The ¹L terms of g⁴ with Coulomb repulsion on a sphere: a test of Hund's first rule by pair counting

Four electrons occupy the 18 states of one l = 4 shell, without spin–orbit coupling. With n_λ the number of pairs of orbital angular momentum λ,
H = 100 n₀ + 17 n₁ + 20 n₂ − 7 n₃ − n₄ − 17 n₅ − 6 n₆ − 18 n₇ + 20 n₈,
scaled and rounded from Coulomb repulsion on a sphere's surface, less its monopole part. Bound E, the lowest of the five ¹L terms, and compare it with the term that Hund's rules pick.

Bounds are rounded outwards (lower ones down, upper ones up), and the distance to Hund's term up. Gaps and percentages come from the printed numbers.

Hund's term ⁵N occurs once and contains the determinant with m = 4, 3, 2, 1 up. That has n₃ = 50/99, n₅ ≈ 1.68 and n₇ ≈ 3.81, so, from the unrounded numbers, E(⁵N) ≈ −100.76.

Minimizing ⟨H⟩ over mean n_λ ≥ 0, under conditions that every state obeys, bounds E from below. Of the 6 pairs, spin 0 makes Y = n₁ + n₃ + n₅ + n₇ = S(S + 1)/2 + 3·4·2/8 = 3 triplets. L = 8 fixes X = 2 n₁ + 6 n₂ + 12 n₃ + 20 n₄ + 30 n₅ + 42 n₆ + 56 n₇ + 72 n₈ at 72 + 4·2·20 = 232. So E ≥ −69.7, at n₅ = 31/13, n₆ = 3 and n₇ = 8/13. The squares of the charge and spin multipoles of rank k ≤ 8 can't be negative: G_k = 4 + 2 Σ R_k n_λ ≥ 0 and G′_k = 12 + 2 (Σ_(λ odd) − 3 Σ_(λ even)) R_k n_λ ≥ 0, with the 6j symbol R_k = 9(−1)^λ{4 4 λ; 4 4 k}. With v particles unpaired (the seniority), the quasi-spin Casimir gives n₀ = (4 − v)(16 − v)/36. The levels divide into 1 with v = 2 and 4 with v = 4, so n₀ ≤ 7/9.

Each step imposes the violated condition that raises the bound most. Bounds come from the unrounded minima.
1. G₂ = 4 + (1540 n₀ + 1309 n₁ + 883 n₂ + 334 n₃ − 230 n₄ − 665 n₅ − 791 n₆ − 392 n₇ + 784 n₈)/770 is −16/11 there. Imposing G₂ ≥ 0 gives E ≥ −63.8, at n₄ = 140/99, n₅ ≈ 1.19, n₆ = 157/99 and n₇ ≈ 1.81.
Now all 16 hold. The linear program's multipliers give a certificate, in which no term after the first is negative in this sector. Using Σ n_λ = 6,
H = −9115/143 + (1168/13) n₀ + (3007/143) n₁ + (1981/143) n₂ + (40/13) n₃ + (226/11) n₈ + (105/26) G₂ − (1828/143) (Y − 3) − (107/1144) (X − 232) ≥ −9115/143.

The best ¹L vector in 30 determinants, with n_λ ≈ 0.0002, 0.05, 0.32, 0.22, 1.14, 0.51, 1.52, 2.22, 0.02, gives E ≤ −52.6. Its excess of 11.2 over −63.8 comes from the certificate's terms (multiplier times value in the unrounded state), led by (1981/143)·0.322 for n₂ (40%), (105/26)·1.10 for G₂ (40%), (3007/143)·0.0546 for n₁ (10%), (40/13)·0.218 for n₃ (6%) and (226/11)·0.0157 for n₈ (3%). The other 1% is rounding and smaller terms. The linear program (3 ms) leaves a gap of 23% of 48.2, that vector's distance to ⁵N. For O cubic in the fermion operators, O†O + OO† ≥ 0 has no three-body part. These T1 and T2 conditions (0.1 s) raise the bound to −59.5 (gap 14%).
So 41.2 ≤ E − E(⁵N) ≤ 48.2, with the lower bound from the run with T1 and T2, whose own certificate isn't printed. The ¹L terms obey Hund's first rule, as the sum rules already show.

Lower and upper bounds on the lowest term of each of these types, measured from ⁵N:
term | how many | linear program | + T1, T2 | at most
¹G | 6 | 41.8 | 48.0 | 63.1
¹H | 3 | 40.8 | 46.7 | 59.6
¹I | 6 | 39.7 | 45.1 | 56.1
¹K | 3 | 38.4 | 43.3 | 76.7
¹L | 5 | 36.9 | 41.2 | 48.2
¹M | 2 | 35.2 | 38.8 | 60.6
¹N | 3 | 33.4 | 38.5 | 60.3
¹O | 1 | 35.0 | 44.2 | 71.2
¹Q | 2 | 47.7 | 58.2 | 61.4